Metropolis dynamics of binary sequences without 0000 or 111

Each site of an infinite chain holds 0 or 1. There may be no string 0000 and no string 111. All allowed configurations have equal weight. Each site flips at the rate min(1, new weight/old weight). Bound the generator's gap Δ in equilibrium.

All bounds are rounded outwards (lower ones down, upper ones up). The percentage width comes from the printed bounds, as does the percentage after “at least”, which is rounded down.

Minus the generator is H = Σhᵢ, where hᵢ flips site i (the dot), and is a projector times the sum g of its two rates:
context | 0 → 1 | 1 → 0 | g
001·001 001·010 001·011 010·010 010·011 010·100 010·101 100·100 100·101 101·001 101·010 101·011 110·010 110·011 110·100 110·101 | 1 | 1 | 2
Elsewhere its value is forced.
The moves connect all fillings of 5 or more sites, so only constants are invariant.

On 2 free sites (in parentheses) between fixed ones, the nonzero blocks of H are
000(10,11)001 (and 13 more with this spectrum): [[1,−1], [−1,1]], eigenvalues 0, 2
001(00,01,10)010 (and 20 more with this spectrum): [[2,−1,−1], [−1,1,0], [−1,0,1]], eigenvalues 0, 1, 3

On 3 free sites, the slowest blocks of H are
000(100,101,110)010 (and 18 more with this spectrum): [[2,−1,−1], [−1,1,0], [−1,0,1]], eigenvalues 0, 1, 3
001(000,001,010,100,101)100 (and 3 more with this spectrum): [[3,−1,−1,−1,0], [−1,2,0,0,−1], [−1,0,1,0,0], [−1,0,0,2,−1], [0,−1,0,−1,2]], characteristic polynomial x(x − 2)(x³ − 8x² + 18x − 10), eigenvalues 0, 0.830, 2, 2.69, 4.48
001(001,010,011,101)001 (and 3 more with this spectrum): [[2,0,−1,−1], [0,1,−1,0], [−1,−1,2,0], [−1,0,0,1]], characteristic polynomial x(x − 2)(x² − 4x + 2), eigenvalues 0, 2 − √2, 2, 2 + √2
001(001,010,011,100,101)010 (and 11 more with this spectrum): [[2,0,−1,0,−1], [0,1,−1,0,0], [−1,−1,2,0,0], [0,0,0,1,−1], [−1,0,0,−1,2]], characteristic polynomial x(x² − 3x + 1)(x² − 5x + 5), eigenvalues 0, (3 − √5)/2, (5 − √5)/2, (3 + √5)/2, (5 + √5)/2

The transfer matrix on 000, 001, 010, 011, 100, 101, 110 is [[0,1,0,0,0,0,0], [0,0,1,1,0,0,0], [0,0,0,0,1,1,0], [0,0,0,0,0,0,1], [1,1,0,0,0,0,0], [0,0,1,1,0,0,0], [0,0,0,0,1,1,0]]. From x²(x⁵ − x³ − 2x² − 2x − 1) = 0 its top eigenvalue is 1.735, with left vector (1, 1.576, 1.909, 1.909, 1.735, 1.735, 1.100) and right (1, 1.735, 1.909, 1.100, 1.576, 1.735, 1.909). Unrounded, these give P(0001) = 0.0577, P(0010) = 0.100, P(0011) = 0.0577, P(0100) = 0.100, P(0101) = 0.110, P(0110) = 0.121, P(1000) = 0.0577, P(1001) = 0.100, P(1010) = 0.110, P(1011) = 0.0635, P(1100) = 0.0577, P(1101) = 0.0635, which add up to 1 before rounding.

Upper bounds. A test function Σₓe^(ikx)uₓ gives Δ ≤ f/S, its Dirichlet form over its variance, per site. Below, [w] is 1 where the string w occurs and 0 elsewhere. For u = [0] at k = 2π/3, f sums probability × rate × |change|² over one direction of each move that contributes: 100(1→0)1 0.03662 × 1 × 1; 10(1→0)01 0.05773 × 1 × 1; 10(1→0)1 0.06352 × 1 × 1; 1(1→0)001 0.03662 × 1 × 1; 1(1→0)01 0.06352 × 1 × 1. S is the Fourier sum of the covariances at all distances, and both come from unrounded values. The best few distinct bounds from each length of string, with k the best multiple of π/2 or π/3 for each u:
u | mean | covariance at distance 0, 1, … | k | S | f | Δ ≤
[0] | 0.547 | 0.248, −0.0838, −0.0313 | 2π/3 | 0.39995 | 0.25801 | 0.646
[00] | 0.216 | 0.169, 0.0112, −0.0465 | π/2 | 0.303 | 0.316 | 1.05
[01] | 0.332 | 0.222, −0.110, 0.000246 | 2π/3 | 0.3664 | 0.3581 | 0.978
[010] | 0.210 | 0.166, −0.0442, 0.0257 | π | 0.3286 | 0.2580 | 0.786
[101] | 0.174 | 0.144, −0.0302, 0.0276 | 2π/3 | 0.166 | 0.185 | 1.12
[0110] | 0.121 | 0.107, −0.0147, −0.0147, 0.00853 | 2π/3 | 0.150 | 0.200 | 1.34
Optimizing u on 4, 5, 6, 7, 9 sites (5, 9, 15, 27, 80 parameters, 0.1 s) gives Δ ≤ 0.566, 0.537, 0.533, 0.530, 0.529 at k = 29π/48, 7π/12, 7π/12, 7π/12, 7π/12.

Lower bounds. Let εₘ be the least nonzero level of m consecutive terms with the worst fixed boundary. Terms more than 3 apart commute, so their products are ≥ 0, and ‖h‖ ≤ 2. Squaring the block and adding its translates, as Knabe did, then gives Δ ≥ (mεₘ − 3² × 2)/(m − 3), which no length below makes positive. More flexibly, a semidefinite program makes Σᵢⱼhᵢhⱼ/(m − |i − j|) − γΣhᵢ/m + Y⊗1 − 1⊗Y ≥ 0 on the block, where Y acts on the excited states of m − 1 terms, within each class of strings that they connect. Over all translates Y cancels and only distant products are missing, so H² ≥ γH and Δ ≥ γ.
m | largest matrix | εₘ ≥ | that boundary | unknowns in Y | γ | seconds
4 | 10 | 0.2354 | 010…001 | 304 | fails (≈ −0.0087) | 0.1
5 | 17 | 0.2354 | 011…001 | 1038 | 0.367 | 0.8
6 | 30 | 0.2534 | 011…001 | 3347 | 0.492 | 9.5
7 | 52 | 0.2674 | 100…001 | – | not run | 0.05
8 | 90 | 0.2849 | 100…001 | – | not run | 0.09
9 | 156 | 0.3057 | 011…001 | – | not run | 0.4

What mattered at m = 5. Each version of that inequality is limited by a worst block state (uncertified), whose products at distance 0, 1, … add up to about the best γ, in units of its energy. With Y = 0 it has 19, 8, 46, 8, 19% of its energy on successive terms (averaged over degenerate states), whereas Y forces equal shares.
version | % of its energy in the leading contexts | products by distance | γ
Y = 0 | 001·010: 22.5, 010·100: 22.5, 110·011: 9.1, 001·001: 7.9, the rest: 38.0 | 2.000, −0.923, −1.701, 0.123, 0.007 | none
no products beyond distance 3 | 001·001: 15, 100·100: 15, 010·101: 12, 101·010: 12, the rest: 46 | 2.000, −0.914, −0.798, −0.130 | 0.157
full | 001·010: 12.6, 010·100: 12.6, 010·101: 11.0, 101·010: 11.0, the rest: 52.8 | 2.000, −0.869, −0.834, 0.018, 0.053 | 0.367

So 0.492 ≤ Δ ≤ 0.529, a width of 7.0% of the upper bound. The level ε₉ ≤ 0.3058, with 9.9, 14.2, 17.0, 6.3, 5.2, 6.3, 17.0, 14.2, 9.9% of its energy on successive terms (averaged over its degenerate states), lies at least 37% below Δ: the ends put it inside the bulk gap.